Free energy of a spin-1 Heisenberg cluster of six sites

Quantum spins a, b, c, d, e, f of size 1 have H = ΣJ S·S′ = 2 (a·b + a·c + b·c + d·e) + a·e + b·f + c·d. With ħ and Boltzmann's constant 1, bound F = −T ln Z at T = 4.

Bounds are rounded outwards (lower ones down, upper ones up), and the gaps between them come from the printed numbers.

There are 3⁶ = 729 states. With X = S(S + 1) = 2, the means mₙ of Hⁿ over them are m₁ = 0, m₂ = ΣJ²XX′/3 = (4×4×2² + 3×2²)/3 = 76/3 and, with one triangle, abc, m₃ = (2/3)ΣΠ(JX) − ΣJ³XX′/6 = (2/3)(64) − 140/6 = 58/3. Exact integer traces give the next ones as 1576, 64210/27, 3568984/27, 20680870/81.

Adding angular momenta, 2 (a·b + a·c + b·c) ≥ −6, a·e ≥ −2, b·f ≥ −2, c·d ≥ −2 and 2 d·e ≥ −4, so H ≥ −16. Parallel spins give the ceiling 11.

Z/729 is the mean over the spectrum of φ(x) = exp(−(1/4)x), whose derivatives alternate in sign. A Gauss, Radau or Lobatto rule replaces the spectrum by a few weighted nodes with the same first K moments. It fixes none, one or both of those two ends as nodes, and the others are the roots of an orthogonal polynomial. By Hermite's remainder it overestimates Z if it has a node at −16, and otherwise underestimates it.
K = 2: Radau gives (19/211) φ(−16) + (192/211) φ(19/12) ≈ 4.916 + 0.613, so F ≥ −33.207.
   Radau gives (363/439) φ(−76/33) + (76/439) φ(11) ≈ 1.4706 + 0.0111, so F ≤ −27.939.
K = 3: Lobatto gives 0.0361575 φ(−16) + 0.83747 φ(−219/226) + 0.1264 φ(11) ≈ 1.9741 + 1.0670 + 0.0081, so F ≥ −30.827.
   Gauss, from the roots of 114x² − 87x − 2888, gives 0.5378 φ(−4.666) + 0.4622 φ(5.429) ≈ 1.727 + 0.119, so F ≤ −28.818.
K = 4: Radau, from the roots of 13844x² − 43666x − 298305, gives 0.013287 φ(−16) + 0.63038 φ(−3.3255) + 0.35633 φ(6.4796) ≈ 0.725 + 1.448 + 0.071, so F ≥ −29.600.
   Radau, from the roots of 9949x² + 37921x − 147222, gives 0.34938 φ(−6.1987) + 0.5795 φ(2.387) + 0.07112 φ(11) ≈ 1.6456 + 0.3191 + 0.0045, so F ≤ −29.077.
K = 5: Lobatto, from the roots of x² + 1.57146x − 16.9684, gives 0.005692 φ(−16) + 0.4465 φ(−4.979) + 0.48892 φ(3.4078) + 0.05892 φ(11) ≈ 0.3108 + 1.5503 + 0.2086 + 0.0038, so F ≥ −29.284.
   Gauss, from the roots of x³ − 0.74569x² − 61.641x − 0.44264, gives 0.21505 φ(−7.4834) + 0.5890 φ(−0.007182) + 0.1959 φ(8.236) ≈ 1.3965 + 0.5901 + 0.0250, so F ≤ −29.162.
K = 6: Radau, from the roots of x³ − 3.4068x² − 53.248x + 56.898, gives 0.0024818 φ(−16) + 0.29765 φ(−6.3644) + 0.54213 φ(1.022) + 0.15774 φ(8.749) ≈ 0.1355 + 1.4612 + 0.4199 + 0.0177, so F ≥ −29.208.
   Radau, from the roots of x³ + 4.8681x² − 40.244x − 83.514, gives 0.13494 φ(−8.4586) + 0.52215 φ(−1.8236) + 0.3005 φ(5.414) + 0.04243 φ(11) ≈ 1.1182 + 0.8237 + 0.0776 + 0.0027, so F ≤ −29.183.

Twenty traces took 0.2 s. Gaps are relative to −T ln 729 − F, which is 2.82 at the last row's midpoint.
K | F ≥ | F ≤ | gap
6 | −29.208 | −29.183 | 0.89%
7 | −29.1924 | −29.1881 | 0.15%
8 | −29.18969 | −29.18902 | 0.024%
9 | −29.189262 | −29.189167 | 0.0034%
10 | −29.189206 | −29.189192 | 0.00050%
11 | −29.1891964 | −29.1891949 | 5.3×10⁻⁵%
For the lower bound at K = 6, the bond-by-bond floor −22 gives −29.230, and the floor −11.69 from a certified diagonalization gives −29.197.

The susceptibility has χT = tr M²e^(−H/T)/Z, with M = ΣSᶻ. The same rules bound that trace, on the spectrum weighted by M², and it is divided by the opposite bound on Z. The mean of M² over all states is ΣX/3 = 4, that of M²H is (2/9)ΣJXX′ = 88/9, and higher powers of H give 3404/27, 6952/9, 758852/81, 18127256/243. With K = 12:
T | F ≥ | F ≤ | χT ≥ | χT ≤
16 | −106.243 | −106.242 | 3.438 | 3.439
8 | −54.244 | −54.243 | 2.973 | 2.974
4 | −29.190 | −29.189 | 2.288 | 2.289
2 | −18.021 | −18.020 | 1.512 | 1.514
1 | −13.85 | −13.77 | 0.82 | 1.01